Weighted clusters for a Kitaev-type model in a field on the martini lattice, K = (1, 1, 1, 1), h = 0.6

Spins 1/2 with Pauli matrices σ = (X, Y, Z) sit on the infinite martini lattice (a honeycomb lattice with every other site replaced by a triangle). Its 2D cell has eight sites (A1, A2, B1 to B4, C1, C2), and C2(0,−1) is C2 shifted by (0,−1) cells. Each cell's twelve bonds form four symmetry classes:
class 1, K₁ = 1: x-bonds A1–B1, A2–B3; y-bonds A1–B2, A2–B4 (making three-site paths)
class 2, K₂ = 1: z-bonds B1–B2, B3–B4 (making dimers)
class 3, K₃ = 1: z-bonds A1–C2(0,−1), A2–C1 (making dimers)
class 4, K₄ = 1: x-bonds B2–C1, B4–C2; y-bonds B1–C1(−1,0), B3–C2(1,0) (making three-site paths)
H = Σ K σᵞᵢσᵞⱼ − h Σ (Xᵢ + Yᵢ + Zᵢ) counts each bond once, with h = 0.6. Here γ is the bond's own axis. Bound the ground-state energy per site, e.

Bounds are rounded outwards (lower ones down, upper ones up), and the levels in the term-by-term sum down. Unless stated otherwise, gaps and percentages come from the printed numbers.

Let k₁, k₂, k₃, k₄ be the means of ⟨σᵞσᵞ⟩ over each class and m(A), m(B), m(C) those of ⟨X + Y + Z⟩ over each letter's sites. Then e = 0.5 k₁ + 0.25 k₂ + 0.25 k₃ + 0.5 k₄ − 0.15 m(A) − 0.3 m(B) − 0.15 m(C). A symmetry that permutes the bonds' axes permutes X, Y and Z with them, by a rotation that includes time reversal if the permutation is odd. One bond is diagonal in Bell states, with levels −1, −1, 1, 1. X + Y + Z is ±√3. Term by term, e ≥ −(3/2) × 1 − 1.0393 = −2.5393.

Any state bounds e from above. These repeat a unit along the given cell vectors, perhaps with commuting or disjoint gates on top, so that interval arithmetic can evaluate them on the infinite lattice.
optimized unit | repeated by | e ≤
eight unentangled spins | (1,0) (0,1) | −0.77 + 10⁻⁶
eight spins with 12 commuting gates exp(−iθSᶻSᶻ), one a bond, in local axes | (1,0) (0,1) | −0.9149
one 16-site cluster | (1,1) (1,−1) | −0.9651
one 16-site and one 8-site cluster joined by four 4-site and one 3-site gate | (3,0) (0,1) | −0.9822

For Anderson's cluster bound, spread one cell's total couplings, 4 for k₁, 2 for k₂, 2 for k₃, 4 for k₄, −1.2 for m(A), −2.4 for m(B) and −1.2 for m(C), over the matching terms in a cluster, to make an operator W. Averaged over its symmetry copies, ⟨W⟩ = 8e in the ground state, so e ≥ λ/8 for its lowest eigenvalue λ. The weights can be tuned, and other terms added with weights that cancel over equivalent places, since neither changes that average. These are four of 18 clusters tried with tuned weights, each the best trade-off of bound and simplicity in its size range, except II, picked as a weaker contrast:
I, B1 with its three neighbours and three further sites: B1, A1, B2, C1(−1,0), A2(−1,0), B2(−1,0), C2(0,−1)
II, A1 with two of its three neighbours and four further sites: A1, B1, B2, C1, C1(−1,0), A2, A2(−1,0)
III, B1 with its three neighbours and five further sites: B1, A1, B2, C1(−1,0), A2(−1,0), B2(−1,0), C2(0,−1), B3(−1,0), B4(−1,0)
IV, B1 with its three neighbours and six further sites: B1, A1, B2, C1(−1,0), A2(−1,0), B2(−1,0), C2(0,−1), C1, B3(−1,0), B4(−1,0)

The table has certified lower bounds on e, with the number of free weights in brackets. The gap is from a row's best bound to the best trial state's energy, relative to that energy's magnitude, 0.9822.
cluster | sites | bonds by class | equal weights | tuned weights | added one- and two-site terms | added three-site terms | gap | seconds
I | 7 | 2+1+2+2 | −1.2637 | −1.2031 (7) | −1.0305 (73) | not run | 4.9% | 2
II | 7 | 2+1+2+2 | −1.2761 | −1.2381 (1) | −1.0772 (9) | none free | 9.7% | 0.2
III | 9 | 4+2+2+2 | −1.2166 | −1.1774 (12) | not run | not run | 20% | 0.8
IV | 10 | 4+2+2+3 | −1.2098 | −1.1629 (14) | not run | not run | 18% | 4
On I, tuned weights close 22% of the gap from −1.2637 and added one- and two-site terms 61%.

Number the sites of I from 1 to 7. Each row's terms share its weight evenly.
for | terms | equal weight | mean in a ground state of that W | tuned weight
k₁ | 1–2 | 2 | −0.505 | 2.2
k₁ | 2–3 | 2 | −0.613 | 1.8
k₂ | 1–3 | 2 | −0.368 | 2
k₃ | 2–7 | 1 | −0.195 | 1
k₃ | 4–5 | 1 | −0.234 | 1
k₄ | 1–4 | 2 | −0.493 | 2.57
k₄ | 4–6 | 2 | −0.683 | 1.43
m(A) | 2 | −0.6 | 0.080 | −0.89
m(A) | 5 | −0.6 | 1.486 | −0.31
m(B) | 1 | −0.8 | 0.879 | −1.02
m(B) | 3 | −0.8 | 1.102 | −0.9
m(B) | 6 | −0.8 | 1.486 | −0.48
m(C) | 4 | −0.6 | −0.423 | −0.85
m(C) | 7 | −0.6 | 1.494 | −0.35
Equal weights let m(C) be −0.423 on site 4 but 1.494 on the equivalent site 7. Tuning gives these two terms the weights −0.85 and −0.35, and both means become 0.803 in a mixture of the tuned W's lowest states. With these rounded weights, interval Cholesky factorization proves W ≥ −9.6242, so e ≥ −1.2031.

That optimum still tells apart operators that the lattice makes equivalent. Added terms equalize the sets (a), (b) and (c) in turn, each the best of up to four tried, using eight of the 66 further free weights.
set | added terms | mean just before its turn | weight
(a) | X₄ | 0.428 | 0
(a) | Y₄ | −0.186 | −0.94
(a) | X₇ | 0.609 | 0.47
(a) | Y₇ | 0.609 | 0.47
(b) | Y₁ | −0.160 | −0.43
(b) | X₃ | 0.692 | 0.88
(b) | X₆ | −0.500 | −0.45
(c) | X₂ | 0.163 | −0.45
(c) | Y₂ | 0.209 | −0.43
(c) | X₅ | 0.502 | 0.44
(c) | Y₅ | 0.502 | 0.44
The 14 earlier weights are now 2.4, 1.6, 2, 1.13, 0.87, 3.09, 0.91, −0.76, −0.44, −1.37, −1.02, −0.01, −0.73, −0.47. With this rounding, W ≥ −8.3834, so e ≥ −1.0480, a gain of 0.1551. With unrounded weights, the three steps bring 50%, 42% and 8% of the gain. The table's −1.0305 comes from a separate certificate, with all 73 free weights tuned to seven decimals.

The best lower bound is the table's entry for I with added one- and two-site terms, whose certificate isn't printed. So −1.0305 ≤ e ≤ −0.9822, which is 0.2122 to 0.2605 below the unentangled state's −0.77. Diagonalizing 16 sites with periods (2,0) (0,1) gives an uncertified −0.9947.
uncertified mean | optimum of cluster I | best trial state | difference × coefficient in e
k₁ | −0.4208 | −0.4879 | −0.0336
k₂ | −0.4685 | −0.4836 | −0.0038
k₃ | −0.4270 | −0.2380 | 0.0473
k₄ | −0.4173 | −0.2422 | 0.0876
m(A) | 0.7007 | 0.5138 | 0.0280
m(B) | 0.5913 | 0.5265 | 0.0194
m(C) | 0.6999 | 1.3446 | −0.0967
The last column adds up to 0.0482, which differs from cluster I's gap of 0.0483 owing to rounding.

Retuning cluster I, without added terms, at other values of h gives these bounds, beside some of its uncertified means:
h | e ≥ | m(A) | m(B) | m(C)
0 | −0.8246 | 0.11 | 0.01 | −0.18
0.2 | −0.9053 | 0.42 | 0.68 | 0.43
0.4 | −1.0361 | 0.62 | 0.88 | 0.61
0.8 | −1.4038 | 1.01 | 1.17 | 0.99
1 | −1.6369 | 1.19 | 1.30 | 1.17
1.4 | −2.1841 | 1.46 | 1.50 | 1.44
Used as a trial state at another h, the original ground state has energy e + (−0.25 m(A) − 0.5 m(B) − 0.25 m(C))(h − 0.6), which can't be below that row's bound. Since e ≤ −0.9822, h = 1.4 gives 0.25 m(A) + 0.5 m(B) + 0.25 m(C) ≤ (−2.1841 + 0.9822)/(−0.8) ≤ 1.503 and h = 0 gives 0.25 m(A) + 0.5 m(B) + 0.25 m(C) ≥ (−0.8246 + 0.9822)/0.6 ≥ 0.262.